Slicing a valley into transverse oscillators

(a) A particle in two dimensions has H = −∇² + V with V = x⁴/2 + 4(y − x/4)² (ħ²/2m = 1). E₀ is its lowest energy. Bound E₀ from below by solving for y at fixed x, and from above by a trial state.
(b) As in (a), with V = x⁴ + 4(y − x/4)².
(c) As in (a), with V = 3x⁴ + 4(y − x/4)².

Bounds are rounded outwards (lower ones down, upper ones up). Gaps and percentages come from the rounded numbers as printed.

(a) At fixed x the y oscillator has energy at least 2. So E₀ is at least the lowest level of a particle on the line, for which now V = x⁴/2 + 2. Its ground state is even, so work on x > 0. For real W(x), integrating ‖ψ′ + Wψ‖² by parts gives H = A†A + U, with A = d/dx + W and U = V + W′ − W² (W(0) = 0 leaves no boundary term). As A†A ≥ 0, E₀ ≥ inf U, and a number lies under U if the difference can be written with no negative term.

With W = ax, U = x⁴/2 − a²x² + a + 2, and inf U is largest near a = 0.793. For W = 2x/3,
  W′ = 2/3 and W² = 4x²/9
  U = x⁴/2 − 4x²/9 + 8/3
  U − 208/81 = x⁴/2 − 4x²/9 + 8/81 = (1/2)(x² − 4/9)² ≥ 0
so E₀ ≥ 208/81 > 2.567.

With W = bx² + ax, U = (1/2 − b²)x⁴ − 2abx³ − a²x² + 2bx + a + 2, and inf U is largest near a = 0.750 and b = 0.250. For W = x²/4 + 3x/4,
  W′ = x/2 + 3/4 and W² = x⁴/16 + 3x³/8 + 9x²/16
  U = 7x⁴/16 − 3x³/8 − 9x²/16 + x/2 + 11/4
  U − 11/4 = 7x⁴/16 − 3x³/8 − 9x²/16 + x/2 = x(x − 1)²(7x/16 + 1/2) ≥ 0
so E₀ ≥ 11/4 = 2.75.

Upper bound, in the plane. Under ψ², let x and y − κx/4 be independent Gaussians with variances α and β, and means 0. The Gaussian has ⟨H⟩ = 1/(4α) + 1/(4β) + κ²/(64β) + 3α²/2 + 4β + α(1 − κ)²/4, and α = 5/12, β = 1/4 and κ = 2/3 give E₀ ≤ 3/5 + 1 + 1/36 + 25/96 + 1 + 5/432 = 12527/4320 < 2.900.

So 2.750 ≤ E₀ ≤ 2.900, a gap of 5.2% of the zero-point energy. Numerically (uncertified) E₀ ≈ 2.8816. On the same scale the lower bounds 2.567 and 2.750 miss it by 11% and 4.6%, and the upper by 0.64%. The problem on the line has its level near 2.8416, so slicing causes 30% of the best lower bound's miss.

(b) At fixed x the y oscillator has energy at least 2. So E₀ is at least the lowest level of a particle on the line, for which now V = x⁴ + 2.

With W = ax, U = x⁴ − a²x² + a + 2, and inf U is largest near a = 1.00. For W = x,
  W′ = 1 and W² = x²
  U = x⁴ − x² + 3
  U − 11/4 = x⁴ − x² + 1/4 = (x² − 1/2)² ≥ 0
so E₀ ≥ 11/4 = 2.75.

With W = bx² + ax, U = (1 − b²)x⁴ − 2abx³ − a²x² + 2bx + a + 2, and inf U is largest near a = 0.945 and b = 0.353. For W = 3x²/8 + 15x/16,
  W′ = 3x/4 + 15/16 and W² = 9x⁴/64 + 45x³/64 + 225x²/256
  U = 55x⁴/64 − 45x³/64 − 225x²/256 + 3x/4 + 47/16
  U − 47/16 = 55x⁴/64 − 45x³/64 − 225x²/256 + 3x/4 = (55/64)x²(x − 1)² + (65/64)x(x − 89/104)² + 331x/53248 ≥ 0
so E₀ ≥ 47/16 > 2.937.

Upper bound, in the plane. The Gaussian has ⟨H⟩ = 1/(4α) + 1/(4β) + κ²/(64β) + 3α² + 4β + α(1 − κ)²/4, and α = 1/3, β = 1/4 and κ = 1/2 give E₀ ≤ 3/4 + 1 + 1/64 + 1/3 + 1 + 1/48 = 599/192 < 3.120.

So 2.937 ≤ E₀ ≤ 3.120, a gap of 5.9% of the zero-point energy. Numerically (uncertified) E₀ ≈ 3.0971. On the same scale the lower bounds 2.750 and 2.937 miss it by 11% and 5.2%, and the upper by 0.74%. The problem on the line has its level near 3.0604, so slicing causes 23% of the best lower bound's miss.

(c) At fixed x the y oscillator has energy at least 2. So E₀ is at least the lowest level of a particle on the line, for which now V = 3x⁴ + 2.

With W = ax, U = 3x⁴ − a²x² + a + 2, and inf U is largest near a = 1.44. For W = 3x/2,
  W′ = 3/2 and W² = 9x²/4
  U = 3x⁴ − 9x²/4 + 7/2
  U − 197/64 = 3x⁴ − 9x²/4 + 27/64 = 3(x² − 3/8)² ≥ 0
so E₀ ≥ 197/64 > 3.078.

With W = bx² + ax, U = (3 − b²)x⁴ − 2abx³ − a²x² + 2bx + a + 2, and inf U is largest near a = 1.36 and b = 0.612. For W = 2x²/3 + 4x/3,
  W′ = 4x/3 + 4/3 and W² = 4x⁴/9 + 16x³/9 + 16x²/9
  U = 23x⁴/9 − 16x³/9 − 16x²/9 + 4x/3 + 10/3
  U − 10/3 = 23x⁴/9 − 16x³/9 − 16x²/9 + 4x/3 = x(x − 2/3)²(23x/9 + 83/189) + (25/21)x(x − 44/45)² ≥ 0
so E₀ ≥ 10/3 > 3.333.

Upper bound, in the plane. The Gaussian has ⟨H⟩ = 1/(4α) + 1/(4β) + κ²/(64β) + 9α² + 4β + α(1 − κ)²/4, and α = 1/4, β = 1/4 and κ = 1/2 give E₀ ≤ 1 + 1 + 1/64 + 9/16 + 1 + 1/64 = 115/32 < 3.594.

So 3.333 ≤ E₀ ≤ 3.594, a gap of 7.3% of the zero-point energy. Numerically (uncertified) E₀ ≈ 3.5604. On the same scale the lower bounds 3.078 and 3.333 miss it by 14% and 6.4%, and the upper by 0.94%. The problem on the line has its level near 3.5293, so slicing causes 14% of the best lower bound's miss.